Handy–Bessis bounds for the potential 1/r − 0.25r + 0.1r³ (five dimensions, ℓ = 0)

A particle in five dimensions has H = p² + V(r), with V = 1/r − 0.25r + 0.1r³ and ħ = 2m = 1. Its angular momentum is ℓ = 0. Bound the lowest level of this sector, E₀.

Bounds, including derived ones, are rounded outwards (lower ones down, upper ones up). Widths and widening factors come from the printed numbers.

The reduced radial function u obeys −u″ + Uu = Eu, with U = 2r⁻² + r⁻¹ − 0.25r + 0.1r³, and vanishes at the origin like r². The lowest state has no node, so μₜ = ∫rᵗ Gu dr, with G = r², are the moments of a positive measure. For a test function Gh, (H − E)Gh = GR with
  R = −h″ − 4r⁻¹h′ + (0.1r³ − 0.25r + r⁻¹ − E)h.
At E = E₀, ∫GRu dr = 0. Taking h = rᵗ gives
  0.1μₜ₊₃ − 0.25μₜ₊₁ − Eμₜ + μₜ₋₁ − t(t + 3)μₜ₋₂ = 0
With μ₀ = 1, in terms of E, μ₁, μ₋₁ and μ₂,
  μ₃ = 10E + 2.5μ₁ − 10μ₋₁
  μ₄ = −10 + 10Eμ₁ + 40μ₋₁ + 2.5μ₂
  μ₅ = 100 + 25E − 3.75μ₁ − 25μ₋₁ + 10Eμ₂
  μ₆ = −25 + 100E² + 180μ₁ + 50Eμ₁ + 100μ₋₁ − 100Eμ₋₁ − 3.75μ₂

Their Hankel matrix must be positive, also when weighted by r⁻¹. For instance,
  μ₁μ₃ − μ₂² = 10Eμ₁ + 2.5μ₁² − 10μ₁μ₋₁ − μ₂² ≥ 0
  μ₂μ₄ − μ₃² = −100E² − 50Eμ₁ − 10μ₂ + 200Eμ₋₁ − 6.25μ₁² + 10Eμ₁μ₂ + 50μ₁μ₋₁ + 2.5μ₂² + 40μ₂μ₋₁ − 100μ₋₁² ≥ 0
Where that fails, some h has R > 0, which the integral above forbids at E₀. At E = 2,
  h = r³ − 50r + 143
  h′ = 3r² − 50
  h″ = 6r
  R = 0.1r⁶ − 5.25r⁴ + 12.3r³ + 13.5r² + 46.25r − 336 + 343r⁻¹
R is positive for r > 0, with minimum 1.5 at r ≈ 1.83. As h > 0 too, the local energy E + R/h exceeds E, and E₀ > 2 (Barta).
At E = 3,
  h = r⁵ + 1000r⁴ − 12000r³ + 45200r² − 40000r − 50300
  h′ = 5r⁴ + 4000r³ − 36000r² + 90400r − 40000
  h″ = 20r³ + 12000r² − 72000r + 90400
  R = 0.1r⁸ + 100r⁷ − 1200.25r⁶ + 4267r⁵ − 3999r⁴ + 20630r³ − 165600r² + 393775r − 341100 + 109700r⁻¹
R is positive for r > 0, with minimum 550 at r ≈ 2.89. Here h changes sign at r ≈ 3.57. Kept only where h < 0, so that hR < 0, the test function is a trial state of energy below E, so E₀ < 3.
The table has the best bounds found as more moments are used, each with an exactly checked h. Diagonalization guides the search for E. The interval's width is relative to the first excitation energy in this sector, E₁ − E₀ ≈ 2.52.

moments up to | matrix size | E₀ | width | seconds
r⁴ | 3 | ≥ 0.6 | — | 0.02
r⁶ | 4 | ≥ 2.11 | — | 0.02
r⁸ | 5 | [2.33, 2.85] | 0.21 | 0.03
r¹⁰ | 6 | [2.42, 2.525] | 0.042 | 0.03
r¹² | 7 | [2.4939, 2.523] | 0.012 | 0.04
r¹⁴ | 8 | [2.4945, 2.5000] | 0.0022 | 0.04
r¹⁶ | 9 | [2.49830, 2.4992] | 3.6×10⁻⁴ | 0.06
r²⁰ | 11 | [2.498571, 2.498597] | 1.0×10⁻⁵ | 0.09
r²⁴ | 13 | [2.4985876, 2.49858866] | 4.2×10⁻⁷ | 0.1
r²⁸ | 15 | [2.49858847, 2.49858851] | 1.6×10⁻⁸ | 0.2

With moments up to r¹⁰: leaving out the matrix weighted by r⁻¹ widens the interval to [2.39, 2.525], by a factor of 1.3. Any positive factor may multiply both the measure and the test function, which changes the recursion. With moments up to r¹⁰, and factors scaled to the diagonalized state's size:

factor | E₀ | width
exp(−0.5r) | [2.478, 2.58] | 0.040
exp(−r) | [2.465, 2.521] | 0.022
exp(−3r) | [2.41, 2.516] | 0.042
exp(−0.1r²) | [2.4940, 2.520] | 0.010
exp(−0.3r²) | [2.49836, 2.4998] | 5.7×10⁻⁴
exp(−0.7r²) | [−64.9, 2.67] | 27

With the factor exp(−0.3r²),
  R = −h″ + (1.2r − 4r⁻¹)h′ + (0.1r³ − 0.36r² − 0.25r + 3 + r⁻¹ − E)h
  0.1μₜ₊₃ − 0.36μₜ₊₂ − 0.25μₜ₊₁ + [0.6(2t + 5) − E]μₜ + μₜ₋₁ − t(t + 3)μₜ₋₂ = 0
At E = 2.485,
  h = r⁵ − 12r⁴ + 30r³ + 17r² + 100r + 477
  h′ = 5r⁴ − 48r³ + 90r² + 34r + 100
  h″ = 20r³ − 144r² + 180r + 34
  R = 0.1r⁸ − 1.56r⁷ + 7.07r⁶ + 0.415r⁵ − 66.4r⁴ + 78.9r³ + 218.835r² − 470.75r + 175.655 + 77r⁻¹
R is positive for r > 0, with minimum 1.9 at r ≈ 2.69. Also h > 0, so E₀ > 2.485.
At E = 2.505,
  h = r⁵ + 100r⁴ − 240r³ − 705r² − 2660r − 10390
  h′ = 5r⁴ + 400r³ − 720r² − 1410r − 2660
  h″ = 20r³ + 1200r² − 1440r − 1410
  R = 0.1r⁸ + 9.64r⁷ − 60.25r⁶ − 2.605r⁵ + 578.3r⁴ − 827.95r³ − 675.575r² + 1703.8r − 753.05 + 250r⁻¹
R is positive for r > 0, with minimum 8.6 at r ≈ 1.78. Here h changes sign at r ≈ 5.20, so E₀ < 2.505.

moments up to | E₀ with this factor | width | seconds
r⁴ | ≥ 2.29 | — | 0.02
r⁶ | [2.39, 2.56] | 0.067 | 0.02
r⁸ | [2.489, 2.5032] | 0.0056 | 0.03
r¹⁰ | [2.49836, 2.4998] | 5.7×10⁻⁴ | 0.03
r¹² | [2.49848, 2.498598] | 4.7×10⁻⁵ | 0.05
r¹⁴ | [2.4985876, 2.498597] | 3.7×10⁻⁶ | 0.05
r¹⁶ | [2.4985879, 2.49858868] | 3.1×10⁻⁷ | 0.06

Together, these bounds put E₀ in [2.49858847, 2.49858851].

Let E* be the lowest level for ℓ = 1. With test functions r³ exp(−0.3r²) h,
  R = −h″ + (1.2r − 6r⁻¹)h′ + (0.1r³ − 0.36r² − 0.25r + 4.2 + r⁻¹ − E)h
  0.1μₜ₊₃ − 0.36μₜ₊₂ − 0.25μₜ₊₁ + [0.6(2t + 7) − E]μₜ + μₜ₋₁ − t(t + 5)μₜ₋₂ = 0
  μ₃ = −42 + 10E + 2.5μ₁ − 10μ₋₁ + 3.6μ₂
  μ₄ = −161.2 + 36E − 45μ₁ + 10Eμ₁ + 24μ₋₁ + 15.46μ₂
  μ₅ = −545.32 + 154.6E − 165.75μ₁ + 36Eμ₁ + 61.4μ₋₁ − 1.344μ₂ + 10Eμ₂
At E = 3.504,
  h = r⁵ − 11r⁴ + 27r³ + 3r² + 57r + 446
  h′ = 5r⁴ − 44r³ + 81r² + 6r + 57
  h″ = 20r³ − 132r² + 162r + 6
  R = 0.1r⁸ − 1.46r⁷ + 6.41r⁶ + 0.026r⁵ − 61.586r⁴ + 78.322r³ + 257.478r² − 648.428r + 325.416 + 104r⁻¹
R is positive for r > 0, with minimum 0.47 at r ≈ 2.92. Also h > 0, so E* > 3.504.
At E = 3.55,
  h = r³ − 4r² − 4r − 22
  h′ = 3r² − 8r − 4
  h″ = 6r − 8
  R = 0.1r⁶ − 0.76r⁵ + 0.79r⁴ + 4.49r³ − 2.28r² − 29.9r + 37.7 + 2r⁻¹
R is positive for r > 0, with minimum 0.27 at r ≈ 2.16. Here h changes sign at r ≈ 5.47, so E* < 3.55.
Moments up to r¹⁶ put E* in [3.5109390, 3.51093981], and E* − E₀ in [1.01235049, 1.01235134].